The transverse-field Ising model on a polyhedron of 6 triangles and 6 quadrilaterals, at Γ = 2

With Pauli matrices on 11 sites, H = C − Γ Σ Xᵢ and C = Σ J ZᵢZⱼ over 21 bonds:
J = 2 on 3–6, 3–8, 4–5, 4–10, 5–6, 8–11, 10–11
J = 1 on 1–2, 1–11, 2–11, 7–8, 7–10, 9–11
J = −1 on 1–4, 2–3, 3–4, 5–7, 6–7, 7–9, 8–9, 9–10
Bound the lowest energy E₀.

Bounds are rounded outwards (lower ones down, upper ones up), and the values g(b) are rounded down before they are summed. Errors come from the printed bounds.

C is least, −16, in 16 configurations, such as {2,5,8,9,10} down, which frustrates 1–11, 2–3, 3–6, 5–7, 7–9. So −16 − 11×2 = −38 ≤ E₀ ≤ −22, the energy with every X = 1. Give each site half of its bonds' energy, of size at most ½Σ|J|. Xᵢ anticommutes with that, so E₀ ≥ −2×√(2² + 1.5²) − √(2² + 2²) − 3×√(2² + 2.5²) − 4×√(2² + 3²) − √(2² + 3.5²) ≥ −35.887. That ignores frustration. Sharing out only 0.55C, and bounding the rest by C's minimum, E₀ ≥ −0.45×16 − 2×√(2² + 0.825²) − √(2² + 1.1²) − 3×√(2² + 1.375²) − 4×√(2² + 1.65²) − √(2² + 1.925²) ≥ −34.238.

No off-diagonal element is positive, so E₀ ≥ min Hψ/ψ over configurations, for any ψ > 0 (Barta). Take ψ = r^(C/2) with r = 0.81. If flipping site i raises C by 2bᵢ, then Hψ/ψ = Σ g(bᵢ) with g(b) = −b/2 − 2×0.81ᵇ, which is at least −3.958 at b = 7, −3.565 at 6, −3.198 at 5, −2.861 at 4, −2.563 at 3, −2.313 at 2, −2.12 at 1, −2 at 0, −1.97 at −1, −2.049 at −2, −2.264 at −3, −2.647 at −4, −3.236 at −5, −4.082 at −6, −5.243 at −7. The worst configuration at each value of C:
C | configurations | down spins of the worst | Hψ/ψ
−16 | 16 | {2,5,8,9,10} | 3g(6) + g(5) + g(3) + g(2) + 4g(1) + g(0) ≥ −29.249
−14 | 36 | {1,5,6,8,9,10} | 3g(6) + g(5) + g(4) + g(2) + 2g(1) + 3g(−1) ≥ −29.217
−12 | 46 | {5,6,8,9,10} | 4g(6) + g(3) + g(2) + 5g(−1) ≥ −28.986
−10 | 56 | {1,8,9,10} | 2g(6) + g(5) + g(3) + 2g(2) + 2g(1) + g(0) + 2g(−3) ≥ −28.285
−8 | 100 | {1,2,8,9,10} | g(7) + 2g(6) + g(3) + g(2) + 2g(0) + 2g(−1) + 2g(−3) ≥ −28.432
−6 | 210 | {2,3,5,6,8,9,10} | g(6) + g(5) + g(4) + g(3) + 2g(2) + g(1) + 2g(−1) + g(−4) + g(−5) ≥ −28.756
−4 | 248 | {1,7,8,9,10} | g(5) + 3g(4) + g(2) + 2g(1) + g(0) + g(−3) + 2g(−5) ≥ −29.07
−2 | 226 | {1,2,7,8,9,10} | g(7) + 3g(4) + 2g(0) + 2g(−1) + g(−3) + 2g(−5) ≥ −29.217
0 | 234 | {3,5,6,8,9,10} | g(6) + g(4) + g(3) + 2g(2) + 3g(−1) + g(−3) + g(−5) + g(−6) ≥ −29.107
2 | 200 | {3,5} | g(5) + g(3) + 2g(2) + 2g(0) + 2g(−1) + g(−3) + g(−4) + g(−7) ≥ −28.481
4 | 190 | {1,7,8,10} | g(3) + 3g(2) + 2g(1) + g(0) + g(−4) + 3g(−5) ≥ −28.097
6 | 172 | {1,2,7,8,10} | g(5) + 2g(2) + 2g(0) + 2g(−1) + g(−4) + 3g(−5) ≥ −28.119
8 | 120 | {1,3,6,8,9} | g(2) + 3g(1) + g(0) + 3g(−1) + 3g(−6) ≥ −28.829
10 | 98 | {5,9} | g(3) + g(2) + g(1) + 2g(−1) + 2g(−2) + g(−3) + g(−5) + 2g(−6) ≥ −28.698
12 | 60 | {5,6,9} | 2g(2) + 4g(−1) + g(−2) + 2g(−5) + 2g(−6) ≥ −29.191
14 | 26 | {1,9} | 2g(1) + g(−1) + 2g(−2) + 3g(−3) + g(−4) + 2g(−6) ≥ −27.911
16 | 10 | {3,5,6,9} | g(0) + 2g(−1) + 3g(−2) + g(−3) + 3g(−5) + g(−6) ≥ −28.141
So Barta's bound is E₀ ≥ −29.249.

The eigenvector certifies −27.27748 ≤ E₀ ≤ −27.27747. It has mean X ≈ 0.77, and weight ≈ 0.19 on the 16 minima of C. Optimized Barta and Rayleigh bounds, with sizes counted after symmetry, and errors from that upper end relative to the 5.27747 that it gains below −22:
  log ψ ∝ C (1 parameter): −29.238 (37%) and −26.974 (5.8%)
  a weight per bond (13 parameters): −28.551 (24%) and −27.093 (3.5%)
  + ZᵢZⱼ at distance 2 (28 parameters, 0.1 s): −27.917 (12%) and −27.255 (0.43%)
  + all ZᵢZⱼ (31 parameters): −27.864 (11%) and −27.257 (0.39%)
  + any function of each bᵢ (49 parameters, 0.2 s): −27.510 (4.4%) and −27.2695 (0.15%)
Minimizing ⟨H⟩ subject only to ⟨O†O⟩ ≥ 0 needs no enumeration. It gives −27.991 (14%; 100 moments) with O spanned by 1 and single Paulis, −27.991 (14%; 275 moments) with bond ZZ too and −27.335 (1.1%; 2084 moments, 3 s) with all bond strings.

The two simple lower bounds at other fields, each retuned, with wC shared out among the sites and the rest bounded by C's minimum:
Γ | w | anticommutation ≥ | r | Barta ≥ | E₀ ≤
0.25 | 0.05 | −18.31 | 0.57 | −16.99 | −16.44
1 | 0.25 | −25.13 | 0.72 | −21.39 | −19.95
3 | 0.8 | −43.36 | 0.859 | −38.50 | −36.51
10 | 1 | −113.71 | 0.9516 | −111.92 | −111.04